How small can Rn³⁰⁺ be?

The radon ion Rn³⁰⁺ has 56 electrons and a fixed nucleus, with H = Σᵢ(−½∇ᵢ² − 86/rᵢ) + W (continuum, nonrelativistic, atomic units), where W sums 1/rᵢⱼ over 1540 pairs. What do bounds on energies prove about ⟨Σrᵢ⟩, ⟨Σrᵢ²⟩ and ⟨Σ1/rᵢ²⟩ in an exact ground state, of energy E?

Bounds are rounded outwards (lower ones down, upper ones up), as are the two percentages that pin ⟨Σ1/rᵢ²⟩. The gap and percentages come from the printed numbers.

The Hartree–Fock determinant [Kr] 4d¹⁰ 4f¹⁰ ⁵I gives E ≤ −21441. So for an observable A and any number t, a lower bound L on H + tA gives, in the ground state, t⟨A⟩ ≥ L − E ≥ L + 21441. Smearing the 56 electrons to Gaussians of width s lowers their repulsion, and their difference from a screening charge (charges q shaped like exp(−r²/a²)) has a positive Coulomb energy. Dropping that square gives Onsager's inequality W ≥ Σᵢu(rᵢ) − D, with u(r) = maxₛ[Σq erf(r/√(a² + s²))/r − 1/(√(2π)s)] and D = ΣΣqq′/√(π(a² + a′²)). That leaves independent electrons, whose lowest levels we add up. At t = 0, (q, a) = (1.7, 0.017), (5.6, 0.048), (15.9, 0.12), (32.7, 0.32) gives D ≤ 6292.95 (the unrounded sum of self-energies near 67.8, 261, 840, 1333 and cross terms near 211, 252, 196, 777, 639, 1717). At a few radii, with one term for each Gaussian and the smeared electron's self-energy last, adding the terms as rounded:

r | best s | u(r) | screened charge 86 − ru
0.01 | 0.012 | 86 + 126 + 148 + 115 − 33 = 442 | 81.6
0.02 | 0.014 | 68 + 120 + 147 + 115 − 28 = 422 | 77.6
0.05 | 0.024 | 33.4 + 91.0 + 138.8 + 114.1 − 16.6 = 360.7 | 68.0
0.1 | 0.037 | 17.0 + 54.9 + 117.6 + 111.0 − 10.8 = 289.7 | 57.0
0.2 | 0.063 | 8.5 + 28.0 + 76.6 + 100.4 − 6.3 = 207.2 | 44.6
0.5 | 0.15 | 3.40 + 11.20 + 31.79 + 62.43 − 2.66 = 106.16 | 32.9
1 | 0.39 | 1.70 + 5.60 + 15.89 + 32.53 − 1.02 = 54.70 | 31.3

Lower bounds on the filled levels of −½∇² − 86/r + u are 1s² −3271.92, 2s² −593.09, 2p⁶ −575.46, 3s² −173.25, 3p⁶ −164.42, 3d¹⁰ −147.51, 4s² −66.26, 4p⁶ −62.19, 4d¹⁰ −54.52, 4f¹⁰ −44.12, so E ≥ −15482.96 − 6292.95 ≥ −21776. That gap, 335 or 1.6% of the upper bound's size, gets divided by t, so t can't be small, while a large t distorts the atom.

The virial theorem puts the kinetic energy at T ≤ 21776. Hardy's inequality gives ⟨Σ1/rᵢ²⟩ ≤ 8T ≤ 174208. Filling oscillator shells, 2 × 1.5 + 6 × 2.5 + 12 × 3.5 + 20 × 4.5 + 16 × 5.5 = 238, gives ⟨Σrᵢ²⟩ ≥ 238²/2T ≥ 1.30. Filling hydrogenic ones gives ⟨Σ1/rᵢ⟩ ≤ 2√((2/2 + 8/8 + 18/18 + 28/32)T) ≤ 581, so ⟨Σrᵢ⟩ ≥ 56²/581 ≥ 5.3. Adding tA to the one-electron potential, and refitting the screening, gives, around the best t:

A | t | L | ⟨A⟩
Σ1/rᵢ² | −0.015 | −22404 | ≤ 64200
Σ1/rᵢ² | −0.03 | −23129 | ≤ 56267
Σ1/rᵢ² | −0.07 | −25866 | ≤ 63215
Σ1/rᵢ² | 0.02 | −21053 | ≥ 19400
Σ1/rᵢ² | 0.05 | −20146 | ≥ 25900
Σ1/rᵢ² | 0.1 | −18950 | ≥ 24910
Σrᵢ | 150 | −19882 | ≥ 10.3
Σrᵢ | 300 | −18179 | ≥ 10.8
Σrᵢ | 700 | −14130 | ≥ 10.4
Σrᵢ² | 200 | −20971 | ≥ 2.35
Σrᵢ² | 500 | −20021 | ≥ 2.84
Σrᵢ² | 1000 | −18731 | ≥ 2.71

With the term 500r², (q, a) = (1.5, 0.016), (4.8, 0.043), (11.7, 0.099), (37.9, 0.23) gives D ≤ 7428.40 and, per electron, the lower bounds 1s² −3232.69, 2s² −556.58, 2p⁶ −538.59, 3s² −132.21, 3p⁶ −124.10, 3d¹⁰ −109.03, 4s² 5.22, 4p⁶ 7.96, 4d¹⁰ 11.94, 4f¹⁰ 13.93, so H + tA ≥ −12592.50 − 7428.40 ≥ −20021. Hence ⟨Σrᵢ²⟩ ≥ (−20021 + 21441)/500 ≥ 2.84.

With the term 300r, (q, a) = (1.5, 0.016), (5.2, 0.045), (11.9, 0.1), (37.2, 0.23) gives D ≤ 7477.13 and, per electron, the lower bounds 1s² −3225.15, 2s² −535.37, 2p⁶ −519.81, 3s² −96.33, 3p⁶ −89.37, 3d¹⁰ −76.73, 4s² 44.70, 4p⁶ 47.35, 4d¹⁰ 51.47, 4f¹⁰ 54.69, so H + tA ≥ −10700.98 − 7477.13 ≥ −18179. Hence ⟨Σrᵢ⟩ ≥ (−18179 + 21441)/300 ≥ 10.8.

The term −0.03/r² lowers the effective l of s states to √(¼ − 0.06) − ½ = −0.064. Then (q, a) = (1.7, 0.015), (5.9, 0.047), (16, 0.12), (32.4, 0.32) gives D ≤ 6414.37 and, per electron, the lower bounds 1s² −3779.05, 2s² −644.39, 2p⁶ −587.11, 3s² −184.40, 3p⁶ −166.51, 3d¹⁰ −147.79, 4s² −69.30, 4p⁶ −62.66, 4d¹⁰ −54.51, 4f¹⁰ −43.94, so H + tA ≥ −16714.36 − 6414.37 ≥ −23129. Hence ⟨Σ1/rᵢ²⟩ ≤ (−23129 + 21441)/(−0.03) ≤ 56267.

For comparison, per electron in the determinant's (not canonical) orbitals:

subshell | ⟨1/r²⟩ | ⟨r⟩ | ⟨r²⟩
1s | 14634 | 0.0176 | 0.000413
2s | 1651 | 0.0738 | 0.00637
2p | 552 | 0.0623 | 0.00469
3s | 384 | 0.184 | 0.0386
3p | 129 | 0.175 | 0.0353
3d | 75.0 | 0.152 | 0.0269
4s | 107 | 0.388 | 0.169
4p | 35.7 | 0.387 | 0.169
4d | 20.1 | 0.383 | 0.167
4f | 12.4 | 0.364 | 0.152
sum over all 56 | 38927 | 14.1 | 5.14

So ⟨Σ1/rᵢ²⟩, of which 1s supplies 75%, is pinned between 66% and 145% of the determinant's value. The bound on ⟨Σrᵢ⟩ reaches 77% (from T alone, 38%), and that on ⟨Σrᵢ²⟩, of which 4d supplies 32%, reaches 55% (from T alone, 25%). Neither gets an upper bound, since for t < 0 the energy is unbounded below.